Quantum Max Cut on a graph with 7 vertices and 10 edges

On 7 qubits, hᵢⱼ = (1 − SWAPᵢⱼ)/2 projects on a singlet. Bound the top eigenvalue λ of Σ hᵢⱼ over the 10 edges 1–2, 1–4, 2–3, 2–4, 3–4, 4–5, 4–6, 4–7, 5–6, 6–7.

Bounds are rounded outwards (lower ones down, upper ones up). Percentages come from the printed bounds, and the share of λ that the matching achieves is rounded down.

Any state's score bounds λ from below. A maximum cut, {1,3,5,7} | {2,4,6}, misses 2–4, 4–6, and scores 8/2 as a product state. Singlets on the matching 2–3, 4–7, 5–6 leave 1/4 on the other edges, and score 3 + 7/4 = 4.75.

From above, a star of d edges has Σh ≤ (d+1)/2, so the positive parts of 2⟨h⟩ − 1 form a fractional matching. Its dual, yᵢ + yⱼ ≥ 1 with y = 1 on {2,4,6} (0 elsewhere), gives λ ≤ (10 + 3)/2 = 6.5.

Squares of Hermitian operators are nonnegative, and expand by h² = h and {hᵢⱼ, hᵢₖ} = (hᵢⱼ + hᵢₖ − hⱼₖ)/2. Images are under the 8 symmetries generated by (5 7), (1 3) and (1 5)(2 6)(3 7).
  (8 − 5(h₁₂ + h₂₃) − 4h₂₄)² = 64 − 32.5(h₁₂ + h₂₃) − 28h₂₄ − 12.5h₁₃ − 10(h₁₄ + h₃₄), weight 4, 2 images
  (5 − 2(h₁₄ + h₃₄ + h₄₅ + h₄₇))² = 25 − 10(h₁₄ + h₃₄ + h₄₅ + h₄₇) − 2(h₁₃ + h₁₅ + h₁₇ + h₃₅ + h₃₇ + h₅₇), weight 9
  (3 − 2(h₁₂ + h₁₄ + h₂₄))² = 9 − 6(h₁₂ + h₁₄ + h₂₄), weight 3, 4 images
The weighted sum is ≥ 0, with constant 2×4×64 + 9×25 + 4×3×9 = 845. Dropping non-edges, each coefficient of −h should reach 148:
  1–2, 2–3, 5–6, 6–7: 4×32.5 + 3×6 = 148
  1–4, 3–4, 4–5, 4–7: 4×10 + 9×10 + 3×6 = 148
  2–4, 4–6: 4×28 + 2×3×6 = 148
So λ ≤ 845/148 < 5.7095.

Diagonalization certifies 5.49999 ≤ λ ≤ 5.50001. Measured from the lower end, the stars are 18% off and these squares 3.8%. At level k of a hierarchy, a semidefinite program finds the best sum of squares of degree-k polynomials in Paulis or swaps:
  Pauli level 1 (7 moments): λ ≤ 7.0001, 27% off
  swap level 1 (30 moments): λ ≤ 5.5202, 0.37% off
  Pauli level 2 (30 moments): λ ≤ 5.50001, <0.001% off
  swap level 2 (50 moments, 0.2 s): λ ≤ 5.50001, <0.001% off

Uncertified ⟨h⟩ at swap level 1 (in brackets, the top eigenstate), for one edge of each symmetry class: 0.75 (0.75) on 1–2, 0.58 (0.58) on 1–4, 0.10 (0.08) on 2–4.

Total spin 7/2 scores 0. For each lower total spin S, the top eigenvalue, and its bound from swap level 1 with ⟨hS²⟩ = S(S+1)⟨h⟩ imposed:
  S = 5/2, irrep [6,1], dimension 7 − 1 = 6: 3.5; bound 3.501
  S = 3/2, irrep [5,2], dimension 21 − 7 = 14: 4.5; bound 4.577
  S = 1/2, irrep [4,3], dimension 35 − 21 = 14: 5.5; bound 5.501
Only S = 1/2 has a bound reaching λ.

By the printed squares alone, the matching achieves 4.75/5.7095 ≥ 83.1% of λ.